Gap of an XYZ ferromagnet at its factorizing field on the Shastry–Sutherland lattice

Spins ½ sit on the Shastry–Sutherland lattice (each site has 4 axial bonds and 1 diagonal bond). H sums a term h over the bonds: P + (2/3)Q on axial bonds and (1/2)P + (1/3)Q on diagonal bonds, where P projects on |↑↑⟩ − 2|↓↓⟩ and Q on the singlet. Bound the least nonzero level Δ in the limit of large tori.

All bounds are rounded outwards (lower ones down, upper ones up). The percentage width comes from the printed bounds.

In Pauli matrices, h = 5/12 − (11/30)XX′ + (1/30)YY′ + (1/12)ZZ′ − (3/20)(Z + Z′) on axial bonds and h = 5/24 − (11/60)XX′ + (1/60)YY′ + (1/24)ZZ′ − (3/40)(Z + Z′) on diagonal bonds. The two uniform products of |↑⟩ ± (√2/2)|↓⟩ have zero energy, and overlap by 1/3 per site.

Upper bounds. Call one ground state's spin 0 and the orthogonal spin 1. Then h on axial bonds gives 01 the energy 11/15 and 11 the energy 1/5, with amplitude 1/15 for 01 ↔ 10 and −√2/5 for 01 ↔ 11; h on diagonal bonds gives 01 the energy 11/30 and 11 the energy 1/10, with amplitude 1/30 for 01 ↔ 10 and −√2/10 for 01 ↔ 11. Waves of a few flips become orthogonal to both ground states on large tori. One flip spread evenly over all sites costs 4 × 4/5 + 1 × 2/5 = 18/5. The normalized uniform waves of one flip, two on axial bonds and two on diagonal bonds have the matrix [[18/5,−4/5,−1/5], [−4/5,161/30,2/15], [−1/5,2/15,179/30]], whose lowest level gives Δ ≤ 3.29. The best one-flip Bloch wave found gives Δ ≤ 3.07. Bloch waves of all configurations within 1 move of one flip (14 per cell, 0.04 s) give 3.06, and 99.5% of the best one's weight is on single flips. Allowing up to 4 moves gains nothing in the first 3 digits.

Lower bounds come from H² ≥ γH. In H², products of disjoint bonds are ≥ 0, and adjacent ones obey {h,h′} ≥ −c(h + h′), with c set by the worse parity sector of three spins:
axial then axial, on ↓↑↑, ↑↓↑, ↑↑↓, ↓↓↓: h + h′ = [[8,−5,0,−6], [−5,10,−5,0], [0,−5,8,−6], [−6,0,−6,24]]/15, {h,h′} = [[30,−40,61,−102], [−40,50,−40,60], [61,−40,30,−102], [−102,60,−102,288]]/225, c = 31/120
axial then diagonal, on ↓↑↑, ↑↓↑, ↑↑↓, ↓↓↓: h + h′ = [[13,−10,0,−6], [−10,15,−5,0], [0,−5,11,−12], [−6,0,−12,36]]/30, {h,h′} = [[30,−40,61,−102], [−40,50,−40,60], [61,−40,30,−102], [−102,60,−102,288]]/450, c = 0.1832 ≤ 0.184
Also (2/3)h ≤ h² ≤ h on axial bonds and (1/3)h ≤ h² ≤ (1/2)h on diagonal bonds. So the weakest bonds, the axial ones, are left with γ = 2/3 − 6 × 31/120 − 2 × 0.184 ≈ −1.3, which proves nothing.

Knabe's argument squares the star of bonds at each site, which counts each adjacent pair once and each h² twice. The star of 5 has gap ≥ 0.357. Then the weakest bonds, the axial ones, are left with γ = 0.357 + 0.357 − 1 ≈ −0.29, which proves nothing.
The triangles of bonds have gap 13/15. Square each instead, correct the count of h², and pay c for the adjacent pairs left over. Then the weakest bonds, the axial ones, are left with γ = 1 × 13/15 − 5 × 31/120 − 1 × 0.184 ≈ −0.61, which proves nothing.

A semidefinite program instead splits H² − γH, sharing out its nearby products and each P and Q among clusters so that every cluster's operator is ≥ 0:
clusters added | shapes so far | unknown weights | Δ ≥ | seconds
three connected sites | 4 | 12 | fails (≈ −0.26) | 0.02
a site with its neighbours and all their mutual bonds | 5 | 38 | 0.953 | 0.1
loops of 3 and 4 sites | 6 | 42 | 1.37 | 0.1
all connected sets of 4 | 20 | 171 | 1.37 | 0.3
all connected sets of 5 | 72 | 1005 | 1.93 | 2
Without the products of disjoint bonds, the last row would give 0.792.

So 1.93 ≤ Δ ≤ 3.06, a width of 37% of the upper bound.